Confining the equilibrium size of ¹A₁g in two electrons on charges 1/3, 1, 1, 1 and 1 (centred square)

Two electrons move in the continuum around fixed point charges: X(2), X(3), X(4) and X(5) go round a square, at a distance R from X(1) at its centre. In atomic units Ĥ = h₁ + h₂ + 1/r₁₂ + C/R, with h = −∇²/2 − (1/3)/r_X(1) − 1/r_X(2) − 1/r_X(3) − 1/r_X(4) − 1/r_X(5). Here C/R is the centres' exact repulsion, so C is 4·(1/3)/1 + 4·1/1.414 + 2·1/2 ≈ 5.162. The point group is D4h, with X(1) at (0, 0, 0)R and X(2) at (1.00, 0, 0)R and the others placed by symmetry. E(R) is the lowest level in ¹A₁g (totally symmetric). Where is its minimum, with the shape held fixed?

Bounds are rounded outwards (lower ones down, upper ones up), C is rounded down in the bound for small R, and each chord's constant term comes from its rounded slope. Gaps and the percentage come from the printed numbers, and the gaps are rounded up.

At each size, h is replaced by certified lower bounds on its levels, and 1/r₁₂ by the smaller (Q r₁₂ Q)⁻¹ on a set Q of orbital pairs. That is Bazley's lower bound on E, and it also gives a ρ below the next level. A normalized ψ of K correlated Gaussians gives the upper bound λ, with residual r = (Ĥ − λ)ψ. For a shift c that makes Ĥ + c positive, (Ĥ − E)(Ĥ − ρ)/(Ĥ + c) ≥ 0. This weighted form of Temple's inequality puts E within the gap μ(ρ + c)/(ρ − λ) of λ, for a certified μ ≥ ⟨r|(Ĥ + c)⁻¹|r⟩, rounded up far enough to cover the rounding of λ. An uncertified scan with a small basis locates the well and guides the choice of sizes. At R = 2.51, where ρ = −0.352 and c = 3.044:

K | λ | weighted gap
8 | −0.7603 | 0.00822·2.692/0.4083 ≤ 0.0542
16 | −0.7637 | 0.00177·2.692/0.4117 ≤ 0.0116
32 | −0.76434 | 0.000287·2.692/0.41234 ≤ 0.00188
64 | −0.764443 | 2.76×10⁻⁵·2.692/0.412443 ≤ 0.000181
128 | −0.7644531 | 2.54×10⁻⁶·2.692/0.4124531 ≤ 0.0000166

The well's lowest upper bound is U = −0.7644531, at R = 2.51. Other sizes, each with its own c, can do with fewer Gaussians where they lie well above that:

R | Bazley | ρ | K | λ | weighted gap | best lower bound L | seconds
0.7 | 0.4830 | 2.472 | 8 | 0.5341 | 0.00773·6.099/1.9379 ≤ 0.0244 | 0.5097 | 6.0
1.5 | −0.6826 | 0.299 | 16 | −0.66735 | 0.00146·3.158/0.96635 ≤ 0.00478 | −0.67213 | 6.3
2.13 | −0.7656 | −0.188 | 64 | −0.758336 | 2.39×10⁻⁵·2.689/0.570336 ≤ 0.000113 | −0.758449 | 20
2.36 | −0.7691 | −0.295 | 128 | −0.7637300 | 2.65×10⁻⁶·2.818/0.4687300 ≤ 0.0000160 | −0.7637460 | 67
2.45 | −0.7692 | −0.331 | 128 | −0.7643493 | 2.69×10⁻⁶·2.663/0.4333493 ≤ 0.0000166 | −0.7643659 | 59
2.48 | −0.7691 | −0.341 | 128 | −0.7644281 | 2.58×10⁻⁶·2.678/0.4234281 ≤ 0.0000164 | −0.7644445 | 64
2.51 | −0.7691 | −0.352 | 128 | −0.7644531 | 2.54×10⁻⁶·2.692/0.4124531 ≤ 0.0000166 | −0.7644697 | 64
2.543 | −0.7689 | −0.364 | 128 | −0.7644247 | 2.70×10⁻⁶·2.707/0.4004247 ≤ 0.0000183 | −0.7644430 | 58
2.575 | −0.7687 | −0.374 | 128 | −0.7643475 | 2.57×10⁻⁶·2.722/0.3903475 ≤ 0.0000180 | −0.7643655 | 64
2.66 | −0.7679 | −0.401 | 128 | −0.7639466 | 3.06×10⁻⁶·2.759/0.3629466 ≤ 0.0000233 | −0.7639699 | 57
2.85 | −0.7656 | −0.454 | 128 | −0.7623987 | 2.88×10⁻⁶·2.835/0.3083987 ≤ 0.0000265 | −0.7624252 | 56
3.2 | −0.7624 | −0.535 | 64 | −0.759153 | 3.09×10⁻⁵·2.952/0.224153 ≤ 0.000407 | −0.759560 | 22
3.3 | −0.7616 | −0.554 | 64 | −0.758464 | 3.08×10⁻⁵·2.982/0.204464 ≤ 0.000450 | −0.758914 | 18
3.6 | −0.7599 | −0.604 | 128 | −0.7576199 | 2.97×10⁻⁶·3.063/0.1536199 ≤ 0.0000593 | −0.7576792 | 56
3.7 | −0.7602 | −0.617 | 64 | −0.757798 | 2.93×10⁻⁵·2.888/0.140798 ≤ 0.000601 | −0.758399 | 23
3.8 | −0.7602 | −0.631 | 64 | −0.758244 | 2.90×10⁻⁵·2.911/0.127244 ≤ 0.000664 | −0.758908 | 17
4.15 | −0.7637 | −0.671 | 128 | −0.761839 | 3.48×10⁻⁶·2.986/0.090839 ≤ 0.000115 | −0.761954 | 57
4.37 | −0.7675 | −0.690 | 128 | −0.7656074 | 2.09×10⁻⁶·3.029/0.0756074 ≤ 0.0000838 | −0.7656912 | 53
5.4 | −0.7940 | −0.754 | 16 | −0.7925 | 0.000722·3.191/0.0385 ≤ 0.0599 | −0.7940 | 14

Scaling lengths by R turns R²Ĥ into a kinetic energy plus R times a fixed potential, so R²E is concave and lies above its chords. Between sizes a and b, R²(E − U) is therefore at least its own chord less |U|(R − a)(b − R). Give each size with L > U the reach w = R√((L − U)/|U|), rounded down. By Cauchy–Schwarz, E stays above U between two sizes whose reaches add up to more than the step between them:

R | L − U | w | w + next w, against the step
0.7 | 1.2741531 | 0.903 | 1.424 > 0.8
1.5 | 0.0923231 | 0.521 | 0.709 > 0.63
2.13 | 0.0060041 | 0.188 | 0.2597 > 0.23
2.36 | 0.0007071 | 0.0717 | 0.0978 > 0.09
2.45 | 0.0000872 | 0.0261 | 0.03441 > 0.03
2.48 | 0.0000086 | 0.00831 | —
2.51 | −0.0000166 | no reach | —
2.543 | 0.0000101 | 0.00924 | 0.03674 > 0.032
2.575 | 0.0000876 | 0.0275 | 0.0943 > 0.085
2.66 | 0.0004832 | 0.0668 | 0.2128 > 0.19
2.85 | 0.0020279 | 0.146 | 0.402 > 0.35
3.2 | 0.0048931 | 0.256 | 0.536 > 0.1
3.3 | 0.0055391 | 0.28 | 0.618 > 0.3
3.6 | 0.0067739 | 0.338 | 0.667 > 0.1
3.7 | 0.0060541 | 0.329 | 0.652 > 0.1
3.8 | 0.0055451 | 0.323 | 0.56 > 0.35
4.15 | 0.0024991 | 0.237 | —
4.37 | −0.0012381 | no reach | —
5.4 | −0.0295469 | no reach | —

For small R, uniting the centres and dropping the electrons' repulsion (1s², charge 13/3) gives E ≥ −169/9 + 5.1617/R, which is at least 7.03 up to R = 0.2. Its reach there is 0.638, and 1.541 > 0.5 joins it to R = 0.7. Over R ≤ 4.15, then, E is lowest between R = 2.48 and 2.543 (±1.3%), which proves a local minimum. The chords there, rounded down to R²E ≥ 4.7716386 − 3.8198702R and 4.8664237 − 3.8576332R, keep E above −0.764487 and −0.764491, so that minimum is in [−0.764491, −0.7644531]. E is at least −0.7576792 at R = 3.6 and down to −0.7925 or less at 5.4, so a barrier separates the well from the latter size. Scaling a trial function of kinetic energy T from its own size a gives E(R) ≤ T(a/R)² + (λ − T)(a/R). That is weakest between R = 3.3 and 3.6, where T = 0.7386 and 0.7599, and keeps E below −0.756 all the way. So the barrier is between 0.0067739 and 0.008491 high. The minimum is at least 0.235509 above separated centres with one 1s electron on a charge 1 and one 1s electron on another charge 1 (−1/2 − 1/2 = −1). Bazley's bounds alone first exceed U at R = 1.5 and 3.2, going outwards.